Lehmann's and Ritz's bounds from two functions for a particle on the 3-sphere

(a) A particle on the unit 3-sphere has H = −∇² + V with V = (1/2) cos θ (ħ²/2m = 1), where θ is the angle from a pole. E₀ < E₁ < … are its levels among functions of θ alone. Enclose E₀ and E₁ with 2 × 2 matrices.
(b) As in (a), with V = cos θ.

Bounds, including those on roots, are rounded outwards (lower ones down, upper ones up). Percentage gaps come from the rounded numbers as printed.

(a) Here ∇²ψ = ψ″ + 2ψ′ cot θ, with weight sin²θ. With c = cos θ ∈ [−1, 1], V = c/2.

Without V, level n is n(n + 2). Since
  V + 1/2 = c/2 + 1/2 = (1/2)(c + 1) ≥ 0
min–max gives E₂ ≥ 8 − 1/2 = 15/2.

Put K = H − 15/2, and take χ₁ = 1 and χ₂ = c. Then Kχ₁ = c/2 − 15/2 and Kχ₂ = c²/2 − 9c/2. Averaging over the normalized measure, ⟨cⁿ⁺²⟩/⟨cⁿ⟩ = (n + 1)/(n + 4) and odd moments vanish, so ⟨c²⟩ = 1/4 and ⟨c⁴⟩ = 1/8. Then
  A₁₁ = (χ₁, Kχ₁) = ⟨c/2 − 15/2⟩ = −15/2
  A₁₂ = (χ₁, Kχ₂) = ⟨c²/2 − 9c/2⟩ = 1/8
  A₂₂ = (χ₂, Kχ₂) = ⟨c³/2 − 9c²/2⟩ = −9/8
  B₁₁ = (Kχ₁, Kχ₁) = ⟨c²/4 − 15c/2 + 225/4⟩ = 1/16 + 225/4 = 901/16
  B₁₂ = (Kχ₁, Kχ₂) = ⟨c³/4 − 6c² + 135c/4⟩ = −3/2
  B₂₂ = (Kχ₂, Kχ₂) = ⟨c⁴/4 − 9c³/2 + 81c²/4⟩ = 1/32 + 81/16 = 163/32
and the overlaps are S = [[1, 0], [0, 1/4]]. A is negative definite, with determinant 539/64.

Write E = 15/2 − s. Ritz's det(A + sS) = 0 is 16s² − 192s + 539 = 0, with roots of at least 7.52069 and 4.479309. Lehmann's det(B + sA) = 0 is 4312s² − 51804s + 145711 = 0, with roots of at most 7.520748 and 4.493168. The latter is Ritz's method for 1/K on the vectors Kχ, and gives lower bounds on E₀ and E₁, since K has no third negative level.

So −0.020748 ≤ E₀ ≤ −0.020690 and 3.006832 ≤ E₁ ≤ 3.020691, gaps of 0.0019% and 0.46% of the numerical spacing. The uncertified numerical values are −0.0207438 and 3.0082425.

(b) With c = cos θ ∈ [−1, 1], V = c.

Without V, level n is n(n + 2). Since
  V + 1 = c + 1 ≥ 0
min–max gives E₂ ≥ 8 − 1 = 7.

Put K = H − 7, and take χ₁ = 1 and χ₂ = c. Then Kχ₁ = c − 7 and Kχ₂ = c² − 4c. Averaging over the normalized measure, ⟨cⁿ⁺²⟩/⟨cⁿ⟩ = (n + 1)/(n + 4) and odd moments vanish, so ⟨c²⟩ = 1/4 and ⟨c⁴⟩ = 1/8. Then
  A₁₁ = (χ₁, Kχ₁) = ⟨c − 7⟩ = −7
  A₁₂ = (χ₁, Kχ₂) = ⟨c² − 4c⟩ = 1/4
  A₂₂ = (χ₂, Kχ₂) = ⟨c³ − 4c²⟩ = −1
  B₁₁ = (Kχ₁, Kχ₁) = ⟨c² − 14c + 49⟩ = 1/4 + 49 = 197/4
  B₁₂ = (Kχ₁, Kχ₂) = ⟨c³ − 11c² + 28c⟩ = −11/4
  B₂₂ = (Kχ₂, Kχ₂) = ⟨c⁴ − 8c³ + 16c²⟩ = 1/8 + 4 = 33/8
and the overlaps are S = [[1, 0], [0, 1/4]]. A is negative definite, with determinant 111/16.

Write E = 7 − s. Ritz's det(A + sS) = 0 is 4s² − 44s + 111 = 0, with roots of at least 7.08113 and 3.91886. Lehmann's det(B + sA) = 0 is 222s² − 2456s + 6259 = 0, with roots of at most 7.08207 and 3.98101.

So −0.08207 ≤ E₀ ≤ −0.08113 and 3.01899 ≤ E₁ ≤ 3.08114, gaps of 0.030% and 2.0% of the numerical spacing. The uncertified numerical values are −0.081942 and 3.031922.